Order of two Bloch levels at Z in a tetragonal lattice with space group P4/nbm

A particle in the infinite continuum has H = −∇² + V, with

V = 0.4 C₁ + 0.4 C₂ − 0.5 C₃
C₁ = cos z
C₂ = sin x sin y
C₃ = sin 2x cos y sin z − cos x sin 2y sin z

The coordinates are the phases bᵢ·r of the cell's reciprocal basis, so ∇² = ∂x² + ∂y² + 1.5∂z², with energies in units of ħ²b₁²/2m. Reciprocal vectors G = (h, j, l) have integer entries, and |G|² = h² + j² + 1.5l².

At Bloch vector k = (0, 0, 1/2), sector A is even under (x, y, z) → (−x, y + π, z), (−y, −x, z) and (x + π, y + π, −z). Sector B is even under (−x, y + π, z), and odd under (−y + π, −x + π, −z) and (x + π, y + π, −z). Bound their lowest levels, E_A and E_B, and Δ = E_B − E_A.

Bounds are rounded outwards (lower ones down, upper ones up). Percentages, and bounds on Δ for this V, come from the printed numbers.

Term by term V ≥ −(0.4×1 + 0.4×1 + 0.5×2) = −1.8, and subdividing the cell proves V ≥ v = −1.02.

Sector A has symmetrized waves of kinetic energy 0.375, 2.375, 3.375, …, of which ten are needed.

function | kinetic energy t | mean square
f₁ = cos(z/2) | 0.375 | 1/2
f₂ = sin x sin y cos(z/2) | 2.375 | 1/8
f₃ = cos(3z/2) | 3.375 | 1/2
f₄ = cos 2x cos(z/2) + cos 2y cos(z/2) | 4.375 | 1/2
f₅ = sin 2x cos y sin(z/2) − cos x sin 2y sin(z/2) | 5.375 | 1/4
f₆ = sin x sin y cos(3z/2) | 5.375 | 1/8
f₇ = cos 2x cos 2y cos(z/2) | 8.375 | 1/8
f₈ = sin 2x cos y sin(3z/2) − cos x sin 2y sin(3z/2) | 8.375 | 1/4
f₉ = cos 3x sin 2y sin(z/2) − sin 2x cos 3y sin(z/2) | 13.375 | 1/4
f₁₀ = cos 3x sin 2y sin(3z/2) − sin 2x cos 3y sin(3z/2) | 16.375 | 1/4

C₁f₁ = (1/2) f₁ + (1/2) f₃
C₂f₁ = f₂
C₃f₁ = (1/2) f₅ + (1/2) f₈
Vf₁ = 0.2 f₁ + 0.4 f₂ + 0.2 f₃ − 0.25 f₅ − 0.25 f₈
C₁f₂ = (1/2) f₂ + (1/2) f₆
C₂f₂ = (1/4) f₁ − (1/4) f₄ + (1/4) f₇
C₃f₂ = −(1/8) f₅ − (1/8) f₈ − (1/8) f₉ − (1/8) f₁₀
Vf₂ = 0.1 f₁ + 0.2 f₂ − 0.1 f₄ + 0.0625 f₅ + 0.2 f₆ + 0.1 f₇ + 0.0625 f₈ + 0.0625 f₉ + 0.0625 f₁₀

So f₁ has energy θ = 0.375 + 0.2 = 0.575, and squared couplings (after normalization) w₂ = 0.4²/4 = 0.04, w₃ = 0.2² = 0.04, w₅ = 0.25²/2 = 0.03125 and w₈ = 0.25²/2 = 0.03125. Orthogonal to f₁ and f₂, H ≥ t + v ≥ 3.375 − 1.02 = 2.355. So E = 0.5194 is a lower bound if the Schur complement of H − E on f₁ and f₂ is nonnegative. Each other function lowers that by at most the product of its couplings over t + v − E, which leaves 1/2 × [[a, b], [b, c]], with
a = 0.0556 − 0.04/1.8356 − 0.03125/3.8356 − 0.03125/6.8356 ≥ 0.02108
c = 0.5139 − 0.01/2.8356 − (153/12800)/3.8356 − (57/12800)/6.8356 − (1/512)/11.8356 − (1/512)/14.8356 ≥ 0.5063
|b| = |0.1 + 0.0078125/3.8356 + 0.0078125/6.8356| ≤ 0.10318
As a > 0 and ac ≥ b², E_A ≥ 0.5194. From above, f₁ + u f₂ has energy (0.575 + 0.2 u + 0.64375 u²)/(1 + 0.25 u²), and u = −0.2 gives E_A ≤ 0.5552.

Sector B starts at t = 0.375, 2.375, 3.375, …, of which ten are needed.

function | t | mean square
g₁ = sin(z/2) | 0.375 | 1/2
g₂ = sin x sin y sin(z/2) | 2.375 | 1/8
g₃ = sin(3z/2) | 3.375 | 1/2
g₄ = cos 2x sin(z/2) + cos 2y sin(z/2) | 4.375 | 1/2
g₅ = sin 2x cos y cos(z/2) − cos x sin 2y cos(z/2) | 5.375 | 1/4
g₆ = sin x sin y sin(3z/2) | 5.375 | 1/8
g₇ = cos 2x cos 2y sin(z/2) | 8.375 | 1/8
g₈ = sin 2x cos y cos(3z/2) − cos x sin 2y cos(3z/2) | 8.375 | 1/4
g₉ = cos 3x sin 2y cos(z/2) − sin 2x cos 3y cos(z/2) | 13.375 | 1/4
g₁₀ = cos 3x sin 2y cos(3z/2) − sin 2x cos 3y cos(3z/2) | 16.375 | 1/4

C₁g₁ = −(1/2) g₁ + (1/2) g₃
C₂g₁ = g₂
C₃g₁ = (1/2) g₅ − (1/2) g₈
Vg₁ = −0.2 g₁ + 0.4 g₂ + 0.2 g₃ − 0.25 g₅ + 0.25 g₈
C₁g₂ = −(1/2) g₂ + (1/2) g₆
C₂g₂ = (1/4) g₁ − (1/4) g₄ + (1/4) g₇
C₃g₂ = −(1/8) g₅ + (1/8) g₈ − (1/8) g₉ + (1/8) g₁₀
Vg₂ = 0.1 g₁ − 0.2 g₂ − 0.1 g₄ + 0.0625 g₅ + 0.2 g₆ + 0.1 g₇ − 0.0625 g₈ + 0.0625 g₉ − 0.0625 g₁₀

Here θ = 0.375 − 0.2 = 0.175, and w₂ = 0.4²/4 = 0.04, w₃ = 0.2² = 0.04, w₅ = 0.25²/2 = 0.03125 and w₈ = 0.25²/2 = 0.03125. Keeping g₁ and g₂, with E = 0.1244 below 3.375 − 1.02:
a = 0.0506 − 0.04/2.2306 − 0.03125/4.2306 − 0.03125/7.2306 ≥ 0.02095
c = 0.51265 − 0.01/3.2306 − (153/12800)/4.2306 − (57/12800)/7.2306 − (1/512)/12.2306 − (1/512)/15.2306 ≥ 0.50582
|b| = |0.1 + 0.0078125/4.2306 + 0.0078125/7.2306| ≤ 0.10293
As a > 0 and ac ≥ b², E_B ≥ 0.1244. From above, g₁ + u g₂ has energy (0.175 + 0.2 u + 0.54375 u²)/(1 + 0.25 u²), and u = −0.2 gives E_B ≤ 0.1552.

So far −0.4308 ≤ Δ ≤ −0.3642, which already puts B lower. Now let P project on a sector's n functions of least kinetic energy, listed above or not. Ritz's upper bound ignores the rest. Schur's lower bound keeps the couplings to them, but lowers V to −1.02 among them. Aronszajn's lowers W = V + 1.02 ≥ 0 to WP(PWP)⁻¹PW, and also bounds the second level, which Temple's inequality needs.

sector | n | Ritz (upper) | Schur | Aronszajn | Temple | (upper − best lower)/splitting | time
A | 1 | 0.575 | 0.494 | 0.499 | 0.407 | 19% | 5 ms
A | 3 | 0.542 | 0.525 | 0.526 | 0.503 | 4.0% | 4 ms
A | 7 | 0.5324 | 0.5277 | 0.5277 | 0.5167 | 1.2% | 4 ms
A | 16 | 0.528315 | 0.528272 | 0.528272 | 0.528019 | 0.011% | 5 ms
A | 38 | 0.52827473 | 0.52827450 | 0.52827450 | 0.52827182 | 5.8×10⁻⁵% | 6 ms
B | 1 | 0.175 | 0.113 | 0.117 | 0.061 | 15% | 3 ms
B | 3 | 0.143 | 0.130 | 0.131 | 0.109 | 3.0% | 2 ms
B | 7 | 0.1371 | 0.1319 | 0.1320 | 0.1187 | 1.3% | 2 ms
B | 16 | 0.132566 | 0.132531 | 0.132532 | 0.132323 | 0.0086% | 3 ms
B | 38 | 0.13253394 | 0.13253369 | 0.13253369 | 0.13253067 | 6.3×10⁻⁵% | 5 ms

Hence −0.39574104 ≤ Δ ≤ −0.39574056, and B is lower. Among all the levels at this k (uncertified), E_A is band 2 and E_B is band 1.

First-order perturbation theory gives Δ = −0.4. Second order gives 0.575 − 0.04/2 − 0.04/3 − 0.03125/5 − 0.03125/8 ≈ 0.53151 for A, which is provably too high, by about 0.82% of |Δ|. For B it gives 0.175 − 0.04/2 − 0.04/3 − 0.03125/5 − 0.03125/8 ≈ 0.13151, which is provably too low, by about 0.26% of |Δ|.

By Hellmann–Feynman, ⟨C⟩ is a level's slope in that term's amplitude. The means in the converged states are uncertified, and the last column is proved.

term | mean in f₁ | in state A | in g₁ | in state B | Δ without the term
C₁ | 1/2 | 0.42 | −1/2 | −0.56 | [−0.000001, 0.000001]
C₂ | 0 | −0.10 | 0 | −0.10 | [−0.396, −0.395]
C₃ | 0 | 0.05 | 0 | 0.04 | [−0.399, −0.398]